Bounds on the spin states of a dimer of edge-sharing t₂g ions with three electrons

The cluster has six orbitals and three electrons, with model parameters in eV:
- ions A and B: orbitals xz, yz and xy at ε = 0, with xz and yz raised by 0.5; U = 1.5, J = 0.3
Each atom has Σ εᵢnᵢ + U Σ nᵢ↑nᵢ↓, plus Kanamori's (U − 5J/2)nᵢnⱼ − 2J Sᵢ·Sⱼ + J(c†ᵢ↑c†ᵢ↓cⱼ↓cⱼ↑ + h.c.) for each pair of its orbitals. The hopping −t Σσ (c†ᵢσ cⱼσ + h.c.) has t = 1.4 for A(xy)–B(xy); t = −0.2 for A(xz)–B(yz) and A(yz)–B(xz).

E(S) is this finite model's lowest energy with total spin S, measured from 1.1 eV, the rounded minimum without hopping. Which spin is lowest, and how much of the Hilbert space does a proof need?

Bounds are rounded outwards (lower ones down, upper ones up, after a tiny safety margin that can shift even round values). Unless stated otherwise, differences and percentages come from the printed numbers.

Write n(s) for an atom with n electrons and spin s. The atomic multiplets used below are
- A and B: 0(0) at 0; 1(1/2) at 0 and 0.5; 2(1) at 1.1 and 1.6; 2(0) at 1.374, 1.7, 2.2 and 2.926; 3(3/2) at 2.8; 3(1/2) at 3.417 and 4.583

Sort the states of spin S into classes by the multiplet on each atom, merging classes that differ by a symmetry of the bond pattern. If a state's parts have lengths xₖ, then ⟨H⟩ ≥ Σ fₖxₖ² − 2Σ τₖₗxₖxₗ, where fₖ is class k's atomic energy and τₖₗ, for l < k, is the norm of the hopping between two classes. So this comparison matrix's lowest eigenvalue bounds E(S) from below. H also conserves the parity of the electron count in each of {A(xz), B(yz)}, {A(yz), B(xz)} and {A(xy), B(xy)}, so each parity sector can have its own matrix, and E(S) is at least the least of their bounds. Numerically a lowest state lies in (even, odd, even) for S = 1/2 and (odd, odd, odd) for S = 3/2. There the matrix has eight classes for S = 1/2 and three classes for S = 3/2. Hopping within a class lowers f by the amount shown.

class | A B | f | τ to earlier rows, S = 1/2 | τ to earlier rows, S = 3/2 | x² at the bound, S = 1/2 | true weight
1 | 2(1) 1(1/2) | 0 | 0.100 within | no such state | 0.488 | 0.501
2 | 2(1) 1(1/2) | 1.1 + 0.5 − 1.1 = 0.5 | no such state | 1.40 within | – | –
3 | 2(1) 1(1/2) | 1.6 − 1.1 = 0.5 | no such state | 0.283 to 2 | – | –
4 | 2(0) 1(1/2) | 0.6 | 0.173 to 1, 0.100 within | no such state | 0.121 | 0.108
5 | 2(0) 1(1/2) | 0.774 | 1.64 to 1, 0.949 to 4, 0.00813 within | no such state | 0.255 | 0.256
6 | 2(1) 1(1/2) | 1 | 0.0494 to 5, 0.100 within | no such state | 0.0007 | 0.00002
7 | 2(0) 1(1/2) | 1.6 | 0.0403 to 5, 0.245 to 6, 0.200 within | no such state | 0.0004 | 0.00001
8 | 3(3/2) 0(0) | 1.7 | no such state | 0.283 to 2, 1.40 to 3 | – | –
9 | 3(1/2) 0(0) | 2.317 | 1.65 to 1, 0.954 to 4, 0.196 to 5, 0.0654 to 6, 0.0534 to 7 | no such state | 0.118 | 0.119
10 | 2(0) 1(1/2) | 2.326 | 0.489 to 1, 0.282 to 4, 0.0273 to 5, 0.166 to 6, 0.136 to 7, 0.0188 to 9, 0.0919 within | no such state | 0.011 | 0.010
11 | 3(1/2) 0(0) | 3.483 | 0.458 to 1, 0.264 to 4, 0.0123 to 5, 0.236 to 6, 0.193 to 7, 0.146 to 10 | no such state | 0.006 | 0.006

With their entries unrounded, the matrices' lowest eigenvalues are at least −2.310 and −1.122. Next, keep all states below a cut in f. Alone they give an upper bound. Keeping their coupling to the rest, whose own block is replaced by floors from its comparison matrix, gives a lower bound. For S = 1/2 the cuts keep 24 and 64 of 70 states. The last row is a verified diagonalization, and the others took 0.2 s in all.

method | E(1/2) | E(3/2)
classes by charge alone | ≥ −2.474 | ≥ −1.578
classes by multiplet | ≥ −2.310 | ≥ −1.122
classes by multiplet and parity | ≥ −2.310 | ≥ −1.122
cut at 1 eV | [−2.283, −1.595] | [−1.122, −0.954]
cut at 3 eV | [−2.278, −2.245] | [−1.122, −1.121]
all states | [−2.2772, −2.2771] | [−1.1216, −1.1215]

For S = 1/2 the multiplet bound in the sector shown misses the last row's upper end by 0.0329 eV, or 1.4% of |E(1/2)|, which measures the gain from hopping. Making the true state's couplings between classes all negative accounts for 11% of the unrounded slack; that part is interference around loops of classes. The ground state is a doublet, and the quartet is 1155.5 to 1155.7 meV higher. Given its upper bound, the rows down to classes by charge alone already exclude the other spin shown.

With every hopping scaled, the bound by multiplet and parity and a numerical eigenvector give these brackets.

factor | E(1/2) | E(3/2) | width/|E(1/2)|
0.25 | [−0.3039, −0.3011] | [−0.05001, −0.04999] | 0.93%
0.5 | [−0.908, −0.895] | [−0.27907, −0.27906] | 1.5%
1.5 | [−3.781, −3.726] | [−1.99073, −1.99072] | 1.5%
2 | [−5.274, −5.198] | [−2.87202, −2.87201] | 1.5%